Is there a gap in a qutrit chain with the moves 002 ↔ 101 and 122 ↔ 221?

Each site of an infinite chain has the states |0⟩, |1⟩, |2⟩, and H = Σhᵢ, where hᵢ acts on 3 consecutive sites as P₁ + P₂, with orthogonal projectors on
P₁: 2|002⟩ − |101⟩
P₂: 2|122⟩ − |221⟩
Bound Δ, the infimum of the positive spectrum over all finite defects and domain walls between zero-energy states.

All bounds are rounded outwards (lower ones down, upper ones up). The percentage width comes from the printed bounds, as does the percentage after “at least”, which is rounded down.

The moves conserve the count N(1) + 2N(2). Up to period 3, the repeating patterns on which no term acts are 0, 1, 2, 02, 12, 001, 012, 021, 022 and 112.

Upper bounds. H maps a finite defect in such patterns only to other shapes and positions of it, and any positive level among these is at least Δ (z is the Bloch phase per step, tried at ±1). A search of hundreds of defects for low levels gave these examples:
- …000 2 000… and …000 101 000… form a closed class, which stays in place. On it 5H = [[4,−2], [−2,1]]. Here there is 1 zero mode, and the next level is 1.
- …000 20 111…, …000 1010 111… and …000 10002 111… form a closed class, which stays in place. On it 5H = [[4,−2,0], [−2,2,−2], [0,−2,4]]. Here there is 1 zero mode, and the next level is 4/5.
- …222 1 222… only hops, in steps of 2. On it 5H = 5 − 2z − 2z⁻¹. At z = 1 this is 1/5.

On 4 sites, h₁+h₂ splits the strings on which it acts into connected classes:
0002 0101 (and 9 more with this spectrum): [[4,−2], [−2,1]]/5, eigenvalues 0, 1
1122 1221 2211: [[4,−2,0], [−2,5,−2], [0,−2,1]]/5, eigenvalues 0, 3/5, 7/5

On 5 sites, h₁+h₂+h₃ has these classes:
00002 00101 (and 30 more with this spectrum): [[4,−2], [−2,1]]/5, eigenvalues 0, 1
00122 00221 10121 (and 7 more with this spectrum): [[4,−2,0], [−2,5,−2], [0,−2,1]]/5, eigenvalues 0, 3/5, 7/5
00201 10002 10101 (and 1 more with this spectrum): [[4,0,−2], [0,4,−2], [−2,−2,2]]/5, eigenvalues 0, 4/5, 6/5
11122 11221 12211 22111: [[4,−2,0,0], [−2,5,−2,0], [0,−2,5,−2], [0,0,−2,1]]/5, characteristic polynomial x(x − 1)(25x² − 50x + 17), eigenvalues 0, (5 − 2√2)/5, 1, (5 + 2√2)/5

A short certificate, checked exactly, is M = 0.2{h₁,h₂} + 0.6{h₂,h₃} + 0.2{h₃,h₄} + 0.5{h₁,h₃} + 0.5{h₂,h₄} + {h₁,h₄} + ΣᵢΣ_P aᵢ(P) Pᵢ ≥ 0, where h = ΣP:
projector | a₁, a₂, a₃, a₄ | 1 − Σa
P₁ | 0.2, 0.4, 0.2, 0.1 | 0.1
P₂ | 0.17, 0.28, 0.28, 0.17 | 0.1
The anticommutators have total weight 1 at each distance up to 3, as in H², and farther terms commute and have products ≥ 0. So the translates of M add up to at most H² − 0.1H, and Δ ≥ 0.1.

Lower bounds. Let εₘ be the least nonzero level of m consecutive terms with open ends. Terms more than 2 apart commute, so their products are ≥ 0, and ‖h‖ ≤ 1. Squaring the block and adding its translates, as Knabe did, then gives Δ ≥ (mεₘ − 2²)/(m − 2), which no length below makes positive. More flexibly, a semidefinite program makes Σᵢⱼhᵢhⱼ/(m − |i − j|) − γΣhᵢ/m + Y⊗1 − 1⊗Y ≥ 0 on the block, where Y acts on the excited states of m − 1 terms, within each class of strings that they connect. Over all translates Y cancels and only distant products are missing, so H² ≥ γH and Δ ≥ γ.
m | largest matrix | εₘ ≥ | in the class of | unknowns in Y | γ | seconds
3 | 4 | 0.4343 | 11122 | 13 | 0.199999 | 0.08
4 | 6 | 0.3527 | 111122 | – | not run | 0.01
5 | 10 | 0.3071 | 1111122 | – | not run | 0.04
6 | 15 | 0.2792 | 11111122 | – | not run | 0.1

What mattered at m = 3. Each version of that inequality is limited by a worst block state (uncertified), whose products at distance 0, 1, … add up to about the best γ, in units of its energy. With Y = 0 it has 50, ≈0, 50% of its energy on successive terms (averaged over degenerate states), whereas Y forces equal shares.
version | % of its energy in the leading parts of h | products by distance | γ
Y = 0 | P₂: 75, P₁: 25 | 1.000, ≈0, −1.200 | none
full | P₂: 100 | 1.000, −0.329, −0.472 | 0.199999

So 0.199999 ≤ Δ ≤ 1/5, a width of under 0.001% of the upper bound. The level ε₆ exceeds Δ by at least 39%.